Diffusion coefficient of a lattice gas whose particles have two internal states

Each site of an infinite chain is empty (0) or holds one particle, in state X or Y. Strings of adjacent sites change at these rates:
X0 ⇌ 0X: 2 both ways
XY ⇌ YX: 2 both ways
X ⇌ Y: 1/2 forward, 3/2 back
XX ⇌ YY: 1 forward, 9 back
In equilibrium the sites are independent, and 0, X, Y have probabilities 3/7, 3/7, 1/7. Particles are conserved, so there is no gap: if nothing else is conserved, hydrodynamics predicts that a wave of small wave number k relaxes at the rate Dk². Bound the Green–Kubo coefficient D.

Bounds are rounded outwards (lower ones down, upper ones up). Percentages come from the printed bounds, and the one after “at least” is rounded down.

The density is 4/7, and the particle number's variance per site is χ = 12/49. By the Varadhan–Spohn formula, Dχ is the infimum of ΣPc(d + δG)². The sum is over the forward moves, of probability P, rate c and particle displacement d, and δG is the change in any weighted count G of local patterns. G = 0 gives Dχ ≤ (9/49)(2) = 18/49, so D ≤ 3/2.

Upper bounds. Let N count a pattern, with * for any site. Scaling one count optimally removes b²/A, where b = ΣPc·d·δG and A = ΣPc·δG². For G = N(XY) − N(YX), the flux Pc splits by (d, δG), apart from (0, 0), as (0, −2): 54/2401, (0, −1): 54/343, (0, 1): 234/2401, (1, 0): 648/2401, (1, 1): 216/2401, (1, 2): 18/2401. The distinct gains from a pattern of up to 3 sites that contains no 0, alone or less its mirror image:
G | b | A | D ≤
N(XY) | 18/343 | 717/2401 | 1.463
N(XXY) | 54/2401 | 0.1633 | 1.488
N(XYY) | 18/2401 | 0.1445 | 1.499
N(XY) − N(YX) | 36/343 | 1116/2401 | 1.404
N(XXY) − N(YXX) | 108/2401 | 0.2637 | 1.469
N(XYY) − N(YYX) | 36/2401 | 0.1514 | 1.494
Together, N(XY) − N(YX), N(XYY) − N(YYX) and N(X*Y) − N(Y*X) have A = [[1116/2401,0.1189,−144/2401], [0.1189,0.1514,0.1232], [−144/2401,0.1232,1404/2401]] and b = (36/343, 36/2401, 0). The weights −A⁻¹b = (−0.278, 0.172, −0.0648) remove b·A⁻¹b, and give D ≤ 1.392.

Lower bounds. Take other reversible rates a, of either sign, on the same moves, such that forward minus backward rates in a window equal h(window less its last site) − h(window less its first). Then ΣPa·δG = 0 for every G, and Cauchy–Schwarz gives Dχ ≥ (ΣPad)²/Σ(Pa²/c).
With each rule padded to 2 sites (an odd extra site goes on the right), take a = 20 for X0→0X, 17 for XY→YX, 1 for XX→YX, 3 for XY→YY, −1 for XX→YY, and otherwise 0. Then h = 20[X], where brackets test a pattern. So Dχ ≥ (180/49)²/(4629/98), and D ≥ 1.166.
With each rule padded to 3 sites (an odd extra site goes on the right), take a = 53 for X00→0X0, 53 for X0X→0XX, 53 for X0Y→0XY, 27 for XY0→YX0, 18 for XYX→YXX, 18 for XYY→YXY, 8 for 0XX→0YX, 8 for 0XY→0YY, −6 for XX0→XY0, −1 for XXX→XYX, −1 for XXY→XYY, −2 for YX0→YY0, −3 for YXX→YYX, −3 for YXY→YYY, −2 for XX0→YY0, 1 for XXX→YYX, 1 for XXY→YYY, and otherwise 0. Then h = 53[X*] − 8[XX] − 8[XY] + 24[YX] + 24[YY]. So Dχ ≥ (477/49)²/(293.8), and D ≥ 1.317.

Optimizing over all patterns, or all such rates, within a window:
sites | independent choices of a | D ≥ | D ≤ | seconds
2 | 2 | 1.166 | 1.404 | <0.01
3 | 6 | 1.317 | 1.3913 | 0.01
4 | 19 | 1.370 | 1.3896 | 0.08
5 | 55 | 1.3845 | 1.3894 | 1
6 | 168 | 1.3876 | – | 1

So 1.3876 ≤ D ≤ 1.3894, a width of 0.13% of the upper bound. The uncorrelated estimate G = 0 is too high by at least 7.9%. With the same rates at other densities (a on 5 sites, G on 4):
density | bound from G = 0 | D ≥ | D ≤
4/31 | 1.500 | 1.472 | 1.474
4/13 | 1.500 | 1.436 | 1.439
4/5 | 1.500 | 1.339 | 1.349
12/13 | 1.500 | 1.314 | 1.327